The zero-point energy of springs on a graph of six sites and seven bonds

Each site has a position x and a momentum p = −i∂/∂x. Enclose the lowest eigenvalue E₀ of
  (a) 2H = Σ pᵢ² + x₁² + 3x₂² + x₃² + x₄² + x₅² + x₆² + 4(x₁ − x₂)² + (x₁ − x₃)² + (x₂ − x₃)² + 4(x₂ − x₄)² + (x₃ − x₅)² + 2(x₄ − x₅)² + 4(x₄ − x₆)²
  (b) 2H = Σ pᵢ² + x₁² + x₂² + x₃² + x₄² + x₅² + x₆² + 2(x₁ − x₂)² + 2(x₁ − x₃)² + 2(x₂ − x₃)² + 2(x₂ − x₄)² + 2(x₃ − x₅)² + 2(x₄ − x₅)² + 2(x₄ − x₆)²

Bounds are rounded outwards (lower ones down, upper ones up), and the rounded matrix W has its diagonal lowered where the proof needs it. Percentages come from the rounded numbers as printed.

(a) The potential is xᵀKx/2, with K = [[6, −4, −1, 0, 0, 0], [−4, 12, −1, −4, 0, 0], [−1, −1, 4, 0, −1, 0], [0, −4, 0, 11, −2, −4], [0, 0, −1, −2, 4, 0], [0, 0, 0, −4, 0, 5]]. Dropping the springs gives E₀ ≥ 5/2 + √3/2 ≥ 3.3660, and a product of Gaussians gives E₀ ≤ ½Σ√Kᵢᵢ = 2 + √3 + √5/2 + √6/2 + √11/2 ≤ 7.7332. The exact answer is ½ tr √K, so let W be a rounded, symmetric √K. With A = ∇ + Wx and R = K − W², 2H = A†·A + ΣWᵢᵢ + xᵀRx. If R is diagonally dominant then R ⪰ 0, and ½ tr W is a lower bound. The energy of the state exp(−xᵀWx/2) exceeds that by ¼ tr(RW⁻¹), which is at most (tr R)/(4w) if W ⪰ w > 0.

Keeping only the diagonal and the bonds, take W = [[2, −0.7, −0.3, 0, 0, 0], [−0.7, 3, −0.2, −0.7, 0, 0], [−0.3, −0.2, 1.7, 0, −0.3, 0], [0, −0.7, 0, 2.8, −0.4, −0.8], [0, 0, −0.3, −0.4, 1.6, 0], [0, 0, 0, −0.8, 0, 1.7]].
Then R = [[1.42, −0.56, −0.03, −0.49, −0.09, 0], [−0.56, 1.98, −0.27, 0.06, −0.34, −0.56], [−0.03, −0.27, 0.89, −0.26, −0.01, 0], [−0.49, 0.06, −0.26, 1.87, −0.24, −0.4], [−0.09, −0.34, −0.01, −0.24, 1.19, −0.32], [0, −0.56, 0, −0.4, −0.32, 1.47]], whose diagonal dominates by 0.25, 0.19, 0.32, 0.42, 0.19, 0.19. So E₀ ≥ 6.4. Gershgorin's discs give w = 0.9, and E₀ ≤ 6.4 + 8.82/(4·0.9) = 8.85, which does not improve on the earlier upper bound.

Take W = [[2.3, −0.74, −0.28, −0.1, −0.04, −0.04], [−0.74, 3.28, −0.24, −0.66, −0.08, −0.1], [−0.28, −0.24, 1.92, −0.06, −0.28, −0.02], [−0.1, −0.66, −0.06, 3.08, −0.42, −0.78], [−0.04, −0.08, −0.28, −0.42, 1.88, −0.08], [−0.04, −0.1, −0.02, −0.78, −0.08, 2.04]].
Then R = [[0.0708, −0.0112, −0.014, −0.0152, −0.0156, 0.0128], [−0.0112, 0.1844, −0.0232, −0.0024, 0.0308, −0.0236], [−0.014, −0.0232, 0.0952, −0.0196, 0.0068, −0.0252], [−0.0152, −0.0024, −0.0196, 0.2796, −0.0528, −0.1112], [−0.0156, 0.0308, 0.0068, −0.0528, 0.1964, −0.0292], [0.0128, −0.0236, −0.0252, −0.1112, −0.0292, 0.2116]], whose diagonal dominates by 0.002, 0.0932, 0.0064, 0.0784, 0.0612, 0.0096. So E₀ ≥ 7.25. Gershgorin's discs give w = 0.98, and E₀ ≤ 7.25 + 1.038/(4·0.98) ≤ 7.5148.

Hence 7.25 ≤ E₀ ≤ 7.5148, a gap of 6.4% of the upper bound on what the springs add (7.5148 − 3.366 = 4.1488). Numerically (uncertified) E₀ ≈ 7.3576, so the upper bound has 59% of the slack.

(b) Now K = [[5, −2, −2, 0, 0, 0], [−2, 7, −2, −2, 0, 0], [−2, −2, 7, 0, −2, 0], [0, −2, 0, 7, −2, −2], [0, 0, −2, −2, 5, 0], [0, 0, 0, −2, 0, 3]]. Without springs, E₀ ≥ 3, and a product of Gaussians gives E₀ ≤ ½Σ√Kᵢᵢ = √3/2 + √5 + 3√7/2 ≤ 7.0708.

Keeping only the diagonal and the bonds, take W = [[1.9, −0.5, −0.5, 0, 0, 0], [−0.5, 2.3, −0.5, −0.4, 0, 0], [−0.5, −0.5, 2.3, 0, −0.5, 0], [0, −0.4, 0, 2.3, −0.5, −0.5], [0, 0, −0.5, −0.5, 1.8, 0], [0, 0, 0, −0.5, 0, 1.4]].
Then R = [[0.89, −0.15, −0.15, −0.2, −0.25, 0], [−0.15, 1.05, 0.05, −0.16, −0.45, −0.2], [−0.15, 0.05, 0.96, −0.45, 0.05, 0], [−0.2, −0.16, −0.45, 1.05, 0.05, −0.15], [−0.25, −0.45, 0.05, 0.05, 1.26, −0.25], [0, −0.2, 0, −0.15, −0.25, 0.79]], whose diagonal dominates by 0.14, 0.04, 0.26, 0.04, 0.21, 0.19. So E₀ ≥ 6. Gershgorin's discs give w = 0.8, and E₀ ≤ 6 + 6/(4·0.8) = 7.875, which does not improve on the earlier upper bound.

Take W = [[2.08, −0.48, −0.48, −0.06, −0.06, −0.02], [−0.48, 2.48, −0.46, −0.42, −0.1, −0.06], [−0.48, −0.46, 2.48, −0.08, −0.46, −0.02], [−0.06, −0.42, −0.08, 2.48, −0.46, −0.5], [−0.06, −0.1, −0.46, −0.46, 2.1, −0.06], [−0.02, −0.06, −0.02, −0.5, −0.06, 1.62]].
Then R = [[0.2052, −0.0644, −0.0648, −0.004, −0.0468, 0.002], [−0.0644, 0.2176, −0.0296, −0.0584, 0.0208, 0.0112], [−0.0648, −0.0296, 0.1892, −0.0468, −0.006, −0.0228], [−0.004, −0.0584, −0.0468, 0.2016, −0.0056, −0.0056], [−0.0468, 0.0208, −0.006, −0.0056, 0.1496, −0.0232], [0.002, 0.0112, −0.0228, −0.0056, −0.0232, 0.1176]], whose diagonal dominates by 0.0232, 0.0332, 0.0192, 0.0812, 0.0472, 0.0528. So E₀ ≥ 6.62. Gershgorin's discs give w = 0.96, and E₀ ≤ 6.62 + 1.0808/(4·0.96) ≤ 6.9015.

Hence 6.62 ≤ E₀ ≤ 6.9015, a gap of 7.2% of the upper bound on what the springs add (6.9015 − 3 = 3.9015). Numerically E₀ ≈ 6.7408, so the upper bound has 57% of the slack.